A ground-state mean from energy bounds: a multi-spin Ising model in a transverse field on a pentagon

Each site has a spin ½ with Pauli matrices X, Y, Z, and a string is a product of these. Enclose ⟨O⟩ in any ground state, for
  (a) H = −3Z₁Z₄Z₅ − 3Z₁Z₂Z₃ − 3Z₃Z₄Z₅ − 3Z₂Z₃Z₄ − 3Z₁Z₂Z₅ − X₁ − X₂ − X₃ − X₄ − X₅
    O = X₁ + X₂ + X₃ + X₄ + X₅
  (b) H = −Z₁Z₄Z₅ − Z₁Z₂Z₃ − Z₃Z₄Z₅ − Z₂Z₃Z₄ − Z₁Z₂Z₅ − 4X₁ − 4X₂ − 4X₃ − 4X₄ − 4X₅
    O = X₁ + X₂ + X₃ + X₄ + X₅
  (c) H = Z₁Z₄Z₅ + Z₁Z₂Z₃ + Z₃Z₄Z₅ + Z₂Z₃Z₄ + Z₁Z₂Z₅ − 4X₁ − 4X₂ − 4X₃ − 4X₄ − 3X₅
    O = X₁ + X₂ + X₃ + X₄ + X₅

Bounds are rounded outwards (lower ones down, upper ones up). Percentages come from the rounded numbers as printed.

(a) For an upper bound, take the state with Z₁Z₂Z₃ = Z₂Z₃Z₄ = Z₁Z₂Z₅ = Z₁Z₄Z₅ = Z₃Z₄Z₅ = 1. Only products of the fixed strings have nonzero means, so ⟨X₁⟩ = ⟨X₂⟩ = ⟨X₃⟩ = ⟨X₄⟩ = ⟨X₅⟩ = 0. This gives ⟨H⟩ = −3 − 3 − 3 − 3 − 3 = −15.

If K = H + λO has ⟨K⟩ ≥ L in every state, then in a ground state λ⟨O⟩ is at least L minus the trial energy.

For λ = 1, K = −3Z₁Z₄Z₅ − 3Z₁Z₂Z₃ − 3Z₃Z₄Z₅ − 3Z₂Z₃Z₄ − 3Z₁Z₂Z₅. On any set of mutually anticommuting strings P, Σ⟨P⟩² ≤ 1, because the operator Σ⟨P⟩P has the mean Σ⟨P⟩² and squares to that same number. These inequalities can be added with weights. The weighted sets
  1 × {Z₁Z₂Z₃}
  1 × {Z₂Z₃Z₄}
  1 × {Z₁Z₂Z₅}
  1 × {Z₁Z₄Z₅}
  1 × {Z₃Z₄Z₅}
add up to ⟨Z₁Z₄Z₅⟩² + ⟨Z₁Z₂Z₃⟩² + ⟨Z₃Z₄Z₅⟩² + ⟨Z₂Z₃Z₄⟩² + ⟨Z₁Z₂Z₅⟩² ≤ 5. By Cauchy–Schwarz, with each squared coupling divided by its coefficient in that sum,
  ⟨K⟩² ≤ 5·(9 + 9 + 9 + 9 + 9) = 225,
so ⟨O⟩ ≥ (−√225 + 15) ≥ 0.000.

For λ = −3/2, K = −3Z₁Z₄Z₅ − 3Z₁Z₂Z₃ − 3Z₃Z₄Z₅ − 3Z₂Z₃Z₄ − 3Z₁Z₂Z₅ − (5/2)X₁ − (5/2)X₂ − (5/2)X₃ − (5/2)X₄ − (5/2)X₅. The weighted sets
  1 × {Z₁Z₂Z₃, X₁}
  1 × {Z₂Z₃Z₄, X₂}
  1 × {Z₁Z₂Z₅, X₅}
  1 × {Z₁Z₄Z₅, X₄}
  1 × {Z₃Z₄Z₅, X₃}
add up to ⟨Z₁Z₄Z₅⟩² + ⟨Z₁Z₂Z₃⟩² + ⟨Z₃Z₄Z₅⟩² + ⟨Z₂Z₃Z₄⟩² + ⟨Z₁Z₂Z₅⟩² + ⟨X₁⟩² + ⟨X₂⟩² + ⟨X₃⟩² + ⟨X₄⟩² + ⟨X₅⟩² ≤ 5. By Cauchy–Schwarz,
  ⟨K⟩² ≤ 5·(9 + 9 + 9 + 9 + 9 + (25/4)/1 + (25/4)/1 + (25/4)/1 + (25/4)/1 + (25/4)/1) = 1525/4,
so ⟨O⟩ ≤ (√(1525/4) − 15)/(3/2) ≤ 3.018.

Hence 0.000 ≤ ⟨O⟩ ≤ 3.018, which is 30% of [−5, 5]. Numerically (uncertified) ⟨O⟩ ≈ 0.571.

(b) For an upper bound, take the state with X₁ = X₂ = X₃ = X₄ = X₅ = 1. Then ⟨Z₁Z₄Z₅⟩ = ⟨Z₁Z₂Z₃⟩ = ⟨Z₃Z₄Z₅⟩ = ⟨Z₂Z₃Z₄⟩ = ⟨Z₁Z₂Z₅⟩ = 0. This gives ⟨H⟩ = −4 − 4 − 4 − 4 − 4 = −20.

For λ = 2, K = −Z₁Z₄Z₅ − Z₁Z₂Z₃ − Z₃Z₄Z₅ − Z₂Z₃Z₄ − Z₁Z₂Z₅ − 2X₁ − 2X₂ − 2X₃ − 2X₄ − 2X₅. The weighted sets
  1 × {Z₁Z₂Z₃, X₁}
  1 × {Z₂Z₃Z₄, X₂}
  1 × {Z₁Z₂Z₅, X₅}
  1 × {Z₁Z₄Z₅, X₄}
  1 × {Z₃Z₄Z₅, X₃}
add up to ⟨Z₁Z₄Z₅⟩² + ⟨Z₁Z₂Z₃⟩² + ⟨Z₃Z₄Z₅⟩² + ⟨Z₂Z₃Z₄⟩² + ⟨Z₁Z₂Z₅⟩² + ⟨X₁⟩² + ⟨X₂⟩² + ⟨X₃⟩² + ⟨X₄⟩² + ⟨X₅⟩² ≤ 5. By Cauchy–Schwarz,
  ⟨K⟩² ≤ 5·(1 + 1 + 1 + 1 + 1 + 4 + 4 + 4 + 4 + 4) = 125,
so ⟨O⟩ ≥ (−√125 + 20)/2 ≥ 4.409.

From above we keep the trivial ⟨O⟩ ≤ 5.

Hence 4.409 ≤ ⟨O⟩ ≤ 5.000, which is 5.9% of [−5, 5]. Numerically ⟨O⟩ ≈ 4.947.

(c) For an upper bound, take the state with X₁ = X₂ = X₃ = X₄ = X₅ = 1. Then ⟨Z₁Z₄Z₅⟩ = ⟨Z₁Z₂Z₃⟩ = ⟨Z₃Z₄Z₅⟩ = ⟨Z₂Z₃Z₄⟩ = ⟨Z₁Z₂Z₅⟩ = 0. This gives ⟨H⟩ = −4 − 4 − 4 − 4 − 3 = −19.

For λ = 2, K = Z₁Z₄Z₅ + Z₁Z₂Z₃ + Z₃Z₄Z₅ + Z₂Z₃Z₄ + Z₁Z₂Z₅ − 2X₁ − 2X₂ − 2X₃ − 2X₄ − X₅. The weighted sets
  2 × {Z₁Z₂Z₃, X₁}
  1 × {Z₁Z₂Z₃, X₂}
  3 × {Z₂Z₃Z₄, X₂}
  1 × {Z₂Z₃Z₄, X₃}
  2 × {Z₁Z₂Z₅, X₁}
  2 × {Z₁Z₂Z₅, X₅}
  4 × {Z₁Z₄Z₅, X₄}
  3 × {Z₃Z₄Z₅, X₃}
add up to 4⟨Z₁Z₄Z₅⟩² + 3⟨Z₁Z₂Z₃⟩² + 3⟨Z₃Z₄Z₅⟩² + 4⟨Z₂Z₃Z₄⟩² + 4⟨Z₁Z₂Z₅⟩² + 4⟨X₁⟩² + 4⟨X₂⟩² + 4⟨X₃⟩² + 4⟨X₄⟩² + 2⟨X₅⟩² ≤ 18. By Cauchy–Schwarz,
  ⟨K⟩² ≤ 18·(1/4 + 1/3 + 1/3 + 1/4 + 1/4 + 4/4 + 4/4 + 4/4 + 4/4 + 1/2) = 213/2,
so ⟨O⟩ ≥ (−√(213/2) + 19)/2 ≥ 4.340.

From above we keep the trivial ⟨O⟩ ≤ 5.

Hence 4.340 ≤ ⟨O⟩ ≤ 5.000, which is 6.6% of [−5, 5]. Numerically ⟨O⟩ ≈ 4.941.